Anharmonic zero-point energy of iodoalumane

In dimensionless normal coordinates q ∈ ℝ⁶, without rotational and Coriolis terms, model iodoalumane (SMILES [AlH2][I]) by H = Σωᵢ(pᵢ² + qᵢ²)/2 + V₃ + V₄ + 3Σqᵢ⁶, with pᵢ = −i∂ᵢ. In cm⁻¹, ω₁ = 1975 (Al–H stretch), ω₂ = 1956 (Al–H stretch), ω₃ = 773 (bend), ω₄ = 577 (bend), ω₅ = 468 (bend) and ω₆ = 343 (Al–I stretch), and

V₃ = −370q₁²q₂ + 22q₁²q₃ − 287q₁q₃q₅ − 123q₂³ + 90q₂q₃² + 160q₂q₄² + 202q₂q₅² − 12q₃³ − 19q₃q₄² + 23q₃q₅² − 14q₆³,
V₄ = 12(q₁⁴ + q₅⁴) + 63q₁²q₂² − 36q₁²q₃² − 49q₁²q₄² − 54q₁²q₅² + 167q₁q₂q₃q₅ + 10q₂⁴ − 31q₂²q₃² − 47q₂²q₄² − 55q₂²q₅² + 0.65q₂²q₆² + 3.8q₃⁴ + 9.9q₃²q₄² + 39q₃²q₅² + 0.35q₃²q₆² + 8q₄⁴ + 17q₄²q₅² − 0.42q₄²q₆² + 0.78q₆⁴.

These are the leading terms, rounded, of a fit to B3LYP/def2-TZVPP gradients, and the sextic wall is added by hand. Bound the lowest eigenvalue E. All claims are about this model, not about experiment.

Bounds, including any figure marked "at least", are rounded outwards (lower ones down, upper ones up), and the threshold for t is rounded up. Widths and percentages come from the printed numbers.

The wall is needed. Without it, the potential along q = t(0, −1, 0, 0, 1, 0) is 1212t² − 79t³ − 33t⁴, negative beyond t = 4.99, so a wave packet moved out there has arbitrarily low energy.

The harmonic ground state has energy 3046, plus ¾(24 + 10 + 3.8 + 8 + 0.78) + ¼(63 − 36 − 49 − 54 − 31 − 47 − 55 + 0.65 + 9.9 + 39 + 0.35 + 17 − 0.42) = −0.695 from V₄ and 33.75 from the wall. So E ≤ 3079.055. At second order, V₃'s mean slopes lower this by 143.5²/3912 + 5²/1546 + 21²/686 = 5.92, and its three-quantum states by 17.43 (5.79 from q₁²q₂). The result, 3055.71, is no bound.

For polynomials Wᵢ(q), ‖(∂ᵢ + Wᵢ)ψ‖² ≥ 0 says that pᵢ² ≥ ∂ᵢWᵢ − Wᵢ². So E ≥ L if the potential plus Σωᵢ(∂ᵢWᵢ − Wᵢ²)/2 − L is a sum of squares. A semidefinite program finds W and Gram matrices of sizes 36, 26, 14 and 8, which are then made exact and checked. The slack is the distance from L to the best upper bound, 3053.67, relative to the 25.4 by which the harmonic state lies above that.

terms in Wᵢ | coefficients | L | slack | time
linear | 17 | 1515.7 | 6060% | 700 ms
linear, and qᵢ², qᵢ³ | 26 | 2093.6 | 3780% | 500 ms
any quadratic (without qᵢ³) | 62 | 2286.4 | 3020% | 700 ms
cubic in qᵢ and one other mode | 102 | 2937.3 | 458% | 700 ms
any cubic | 174 | 3038.3 | 61% | 1.2 s

Ritz's method gives E ≤ 3070.67 with up to 2 quanta (28 states), 3054.11 with up to 4 quanta (210 states), 3053.79 with up to 6 quanta (924 states) and 3053.67 with up to 10 quanta (8008 states).

The last certificate's largest terms are

W₁ ≈ 0.998q₁ − 0.124q₁q₂ − 0.073q₃q₅ + 0.03q₂q₃q₅
W₂ ≈ 0.993q₂ − 0.074 − 0.061q₂² − 0.058q₁²
W₃ ≈ 1.01q₃ − 0.101q₁q₅ + 0.061q₂q₃ + 0.037q₁q₂q₅
W₄ ≈ 1.018q₄ + 0.117q₂q₄ − 0.05q₁²q₄ − 0.03q₂²q₄
W₅ ≈ 0.978q₅ + 0.189q₂q₅ − 0.136q₁q₃ + 0.054q₁q₂q₃
W₆ ≈ 1.019q₆ − 0.037 − 0.037q₆² + 0.025q₆³

To first order, −370q₁²q₂ calls for 2·(−370)/5906 = −0.13 as the coefficient of q₁q₂ in W₁; the optimum has −0.12. The dual program is a relaxation: it minimizes the energy over moments of q that obey just these inequalities. The next table gives the fall in L when one Wᵢ alone is kept linear, and uncertified moments for linear W / cubic W / the best Ritz state.

mode | loss | ⟨q⟩ | ⟨q²⟩ | ⟨q⁴⟩
1 (1975) | 140 | 0 | 0.959 / 0.515 / 0.507 | 7.43 / 0.78 / 0.77
2 (1956) | 190 | −0.281 / 0.072 / 0.071 | 1.083 / 0.523 / 0.514 | 9.32 / 0.80 / 0.79
3 (773) | 8.3 | −0.027 / 0.006 / 0.005 | 1.315 / 0.495 / 0.485 | 13.94 / 0.74 / 0.69
4 (577) | 5.5 | 0 | 1.002 / 0.497 / 0.486 | 8.12 / 0.75 / 0.69
5 (468) | 6.4 | 0 | 1.559 / 0.487 / 0.477 | 19.63 / 0.74 / 0.66
6 (343) | 5.8 | 0.024 / 0.052 / 0.047 | 0.501 / 0.478 / 0.468 | 0.57 / 0.69 / 0.64

Of the first row's slack, the second row (one-mode terms) removes 38%, and the fourth (those and pairs of modes) 92%. For this model of iodoalumane, 3038.3 ≤ E ≤ 3053.67, a width of 0.50% of E. The harmonic value 3046 is not excluded, and the second-order one is too high by at least 2.0. With the wall raised from 3, the same methods give [3076, 3108] (width 32) at 9 and [3181, 3244] (width 63) at 30.

Gaps and ratios use the printed bounds unless stated. Intermediate decimals and uncertified values are each rounded from full precision, but the second-order result uses the printed terms. The final lower bound is the row 'any cubic', and needs its whole certificate, not just the terms printed.